Casimir bounds for Mn₇Cr₃ as a 10-site fragment of the honeycomb lattice

Sites 1, 3, 8 are Cr³⁺ (s = 3/2); sites 2, 4, 5, 6, 7, 9, 10 are Mn²⁺ (s = 5/2). H = Σ J Sᵢ·Sⱼ over 10 bonds (model values, cm⁻¹):
J = 8 on 1–2, 2–3, 3–4, 3–5, 6–8, 7–8, 8–9
J = 2 on 4–6, 5–7, 9–10
Bound E₀, the lowest of its 1.8×10⁷ energies, by splitting H into solvable pieces.

Bounds, including those in the coupled state's steps, are rounded outwards (lower ones down, upper ones up). Gaps, the slack and its shares come from the printed numbers.

If H is a sum of pieces, E₀ is at least the sum of their lowest eigenvalues. S(A) sums the spins on the sites A, so S(A)² = Σ s(s+1) + 2Σ Sᵢ·Sⱼ. Two such spins of sizes a and b, coupled to c (written a ⊗ b → c), have S(A)·S(B) = [c(c+1) − a(a+1) − b(b+1)]/2. Images are under (4 5)(6 7).

Minimizing each bond, E₀ ≥ −7×8×(3/2)×(5/2 + 1) − 3×2×(5/2)×(5/2 + 1) = −346.5. That would need S₃·S(2,4,5) = −3×5.25 = −15.75, below its minimum −12.75.

A star is a site with some of its neighbours. A linear program shares the couplings among stars:
  8 S₃·S(2,4,5) ≥ −8×(3/2)×(15/2 + 1) = −102
  6 S₈·S(6,7,9) ≥ −6×(3/2)×(15/2 + 1) = −76.5
  2 S₆·S(4,8) ≥ −2×(5/2)×(4 + 1) = −25; likewise S₇·S(5,8)
  2 S₉·S(8,10) ≥ −2×(5/2)×(4 + 1) = −25
  8 S₁·S₂ ≥ −8×(3/2)×(5/2 + 1) = −42
Pairs in several pieces get their full J: 6 + 2 = 8 on 6–8, 8–9 (and pairs equivalent by symmetry). So E₀ ≥ −102 − 76.5 − 2×25 − 25 − 42 = −295.5.

Any state's mean energy bounds E₀ from above. A collinear state with 2, 4, 5, 8, 10 down satisfies every bond and gives −7×30 − 3×12.5 = −247.5. In a coupled state Sᵢ acts as gᵢS(A) (projection theorem), with g = 1 at first. Joining A to B adds the energy K times the product S(A)·S(B), where K = Σ J gᵢgⱼ over the bonds between them:
  Align S(4,5) to 5: g = 1/2.
  Align S(6,7,9) to 15/2: g = 1/3.
  S₁ with S₂, 3/2 ⊗ 5/2 → 1: product (2 − 3.75 − 8.75)/2 = −5.25, K = 8, energy −42; g scales by (3.75 − 5.25)/2 = −3/4 and 7/4.
  S(1,2) with S(4,5), 1 ⊗ 5 → 6: product (42 − 2 − 30)/2 = 5, K = 0, energy 0; g scales by (2 + 5)/42 = 1/6 and 5/6.
  S(1,2,4,5) with S₃, 6 ⊗ 3/2 → 9/2: product (24.75 − 42 − 3.75)/2 = −10.5, K = 8×(7/24) + 2×8×(5/12) = 9, energy −94.5; g scales by (42 − 10.5)/24.75 = 14/11 and −3/11.
  S(1…5) with S₁₀, 9/2 ⊗ 5/2 → 7: product (56 − 24.75 − 8.75)/2 = 11.25, K = 0, energy 0; g scales by (24.75 + 11.25)/56 = 9/14 and 5/14.
  S(6,7,9) with S₈, 15/2 ⊗ 3/2 → 6: product (42 − 63.75 − 3.75)/2 = −12.75, K = 3×8×(1/3) = 8, energy −102; g scales by (63.75 − 12.75)/42 = 17/14 and −3/14.
  S(1…5,10) with S(6,7,8,9), 7 ⊗ 6 → 1: product (2 − 56 − 42)/2 = −48, K = 2×2×(15/44)×(17/42) + 2×(5/14)×(17/42) = 1360/1617, energy < −40.37.
So E₀ ≤ −42 − 94.5 − 102 − 40.37 = −278.87, with S = 1.

method | certified E₀ | relative gap to −285.15
10 bonds | ≥ −346.50 | 22%
+ 14 stars | ≥ −295.50 | 3.6%
+ mixtures of S(A)², S(B)², S(A)·S(B) (2 s) | ≥ −295.50 | 3.6%
SDP, ⟨O†O⟩ ≥ 0 for O linear in the spins (31 moments, <0.1 s) | ≥ −373.29 | 31%
SDP, O quadratic (632 moments, 0.5 s) | ≥ −285.60 | 0.16%
collinear | ≤ −247.50 | 13%
coupled | ≤ −278.87 | 2.2%
matrix-product state (80 multiplets kept, S = 1, 2 s) | ≤ −285.15 | 0

Uncertified ⟨Sᵢ·Sⱼ⟩, averaged over images, in the matrix-product state (coupled state in brackets): −5.06 (−5.25) on 1–2, −4.03 (−3.06) on 2–3, −4.21 (−4.38) on 3–4, −7.23 (−6.62) on 4–6, −4.22 (−4.25) on 6–8, −4.17 (−4.25) on 8–9, −7.65 (−6.94) on 9–10. The last split's slack, −285.15 + 295.5 = 10.35, divides among its pieces by how far their means in that state (from unrounded correlations) exceed their minima:
piece | mean | minimum | share with images
2 S₆·S(4,8) | −22.9 | −25 | 41%
8 S₃·S(2,4,5) | −99.57 | −102 | 23%
8 S₁·S₂ | −40.5 | −42 | 14%
2 S₉·S(8,10) | −23.65 | −25 | 13%
6 S₈·S(6,7,9) | −75.64 | −76.5 | 8%
Rounding makes the shares total 99%.